Zero-range trimers of one atom each of ¹⁷⁴Yb, ²³Na and ⁷Li

One atom each of ¹⁷⁴Yb, ²³Na and ⁷Li are at rest in the continuum, with orbital angular momentum L = 0. Units are such that ħ²/2m = 7/174, 7/23 and 1. The ¹⁷⁴Yb–²³Na, ¹⁷⁴Yb–⁷Li and ²³Na–⁷Li pairs have zero-range s-wave forces, which act only while the third particle's wave number q is below Λ = 1. The scattering length is a₁ = −50, −100, −3000, ∞, 1000, 100 or 10 for the first, with a₂ = −300 and a₃ = ∞. Enclose the trimers' energies E = −B.

Bounds and ranges are rounded outwards (lower ends down, upper ends up), with λ and each entry of Schur's maximum rounded up. Percentage excesses come from the printed bounds.

Counting levels. Below the dimer threshold, the number of levels under −B equals the number of eigenvalues above 1 of the Skorniakov–Ter-Martirosian kernel K(q, q′) on 0 < q < Λ (Birman–Schwinger). With k = ħ²/2m, a pair ij and its spectator l have kinetic energy κp² + νq², where κ = kᵢ + kⱼ and ν = kₗ + kᵢkⱼ/κ, and d(q) is the pair's inverse scattering amplitude. Passing a particle k from a pair κ to a pair κ′ contributes w/(π sin φ) times the Legendre function Q₀(z) = artanh(1/z), where sin φ = k/√(κκ′) and w counts the exchanges:
¹⁷⁴Yb–²³Na has κ ≈ 0.3446 and ν = 204/197, so d₁(q) = √(3.005q² + 2.902B) − 1/a₁;
¹⁷⁴Yb–⁷Li has κ = 181/174 and ν ≈ 0.3430, so d₂(q) = √(0.3298q² + (174/181)B) − 1/a₂;
²³Na–⁷Li has κ = 30/23 and ν ≈ 0.2736, so d₃(q) = √(0.2097q² + (23/30)B) − 1/a₃;
w = 1 and sin φ ≈ 0.06720 give K₁₂ ≈ 4.737 Q₀[((181/174)q² + 0.3446q′² + B)/((7/87)qq′)]/√(d₁(q) d₂(q′));
w = 1 and sin φ ≈ 0.4540 give K₁₃ ≈ 0.7012 Q₀[((30/23)q² + 0.3446q′² + B)/((14/23)qq′)]/√(d₁(q) d₃(q′));
w = 1 and sin φ ≈ 0.8585 give K₂₃ ≈ 0.3708 Q₀[((30/23)q² + (181/174)q′² + B)/(2qq′)]/√(d₂(q) d₃(q′)).
K is symmetric, and its other blocks vanish. These decimals are rounded, and everything is calculated from the unrounded κ, ν and sin φ.

Scale invariance. At B = 1/a = 0 and without the cut-off, each block multiplies q^(is − 1/2) by 2w sinh(φs)/[s sin 2φ cosh(πs/2)], with q measured in units of √κ. At s = 0 these form the matrix [0, 1.0030, 1.1650; 1.0030, 0, 2.3449; 1.1650, 2.3449, 0], whose top eigenvalue is at most λ = 3.103. It falls to 1 at s₀ ∈ [1.27070, 1.27071], so when every a is infinite there is an Efimov tower, with energy ratios tending to exp(2π/s₀) ≈ 140.4. Since Q₀ is positive and falls as B grows, Schur's test rules out levels below −B if d(q) ≥ λq√(ν/κ) for all q < Λ. Take a₁ = −50. The worst q is Λ, so B ≤ max of κ(λΛ√(ν/κ) + 1/a)² − νΛ², that is of 8.87, 2.95 and 2.37.

Sharper tests. A trace of K² or K⁴ below 1 also excludes levels. For two-sided bounds, K is interpolated at n Gauss points on each of about 8 panels (more at shallower depths). Analyticity bounds the error in the Hilbert–Schmidt norm by a δ ∝ 3⁻ⁿ, and no eigenvalue moves by more. For the lowest level:
test | B ≥ | B ≤ | its excess over the best lower bound | time
Schur's test | – | 8.87 | 18787% | <0.01 s
tr K² < 1 | – | 0.0938 | 100% | 0.2 s
tr K⁴ < 1 | – | 0.0589 | 25% | 0.2 s
n = 7, δ ≈ 0.077 | 0.025 | 0.064 | 36% | 0.3 s
n = 10, δ ≈ 0.0028 | 0.0464 | 0.0475 | 1.1% | 0.3 s
n = 14, δ ≈ 3.5×10⁻⁵ | 0.046956 | 0.046970 | 0.014% | 0.4 s
n = 19, δ ≈ 1.4×10⁻⁷ | 0.04696327 | 0.04696341 | 0.00030% | 0.5 s
At that level K's largest eigenvalues in size are about 1.000, −0.774, −0.232, 0.179 and −0.154; all but the 1 are slack in the traces. The leading eigenvector is 19% ¹⁷⁴Yb–²³Na, 40% ¹⁷⁴Yb–⁷Li and 41% ²³Na–⁷Li. As the depth below threshold shrinks, the three highest eigenvalues rise (uncertified; the trace runs over all, unrounded):
depth | first | second | third | tr K²
5 | 0.0238 | 9.4×10⁻⁵ | 7.6×10⁻⁷ | 0.0009405
0.5 | 0.2795 | 0.0147 | 0.00129 | 0.1292
0.05 | 0.9794 | 0.1713 | 0.0398 | 1.640
0.005 | 1.628 | 0.5131 | 0.1754 | 4.900
0.0005 | 2.025 | 0.8857 | 0.3813 | 8.468
5×10⁻⁶ | 2.315 | 1.358 | 0.7662 | 13.72
5×10⁻⁸ | 2.344 | 1.454 | 0.9032 | 15.46

The spectrum, with n = 19 (14 for the last column) and up to five levels. Depths are measured from the threshold.
a₁ | threshold B | depths of the levels | any other is shallower than
−50 | 0 | [0.04696, 0.04697]; [0.0002251, 0.0002252] | 1×10⁻⁹
−100 | 0 | [0.04732, 0.04733]; [0.0002465, 0.0002466] | 1×10⁻⁹
−3000 | 0 | [0.04768, 0.04769]; [0.0002733, 0.0002734]; [2.481×10⁻⁷, 2.482×10⁻⁷] | 1×10⁻⁹
∞ | 0 | [0.04770, 0.04771]; [0.0002744, 0.0002745]; [3.261×10⁻⁷, 3.263×10⁻⁷] | 1×10⁻⁹
1000 | 3.446×10⁻⁷ | [0.04773, 0.04775]; [0.0002773, 0.0002774]; [3.546×10⁻⁷, 3.548×10⁻⁷] | 1×10⁻⁹
100 | 3.446×10⁻⁵ | [0.04805, 0.04806]; [0.0002777, 0.0002778] | 3×10⁻⁹
10 | 0.003446 | [0.04856, 0.04857] | 3×10⁻⁷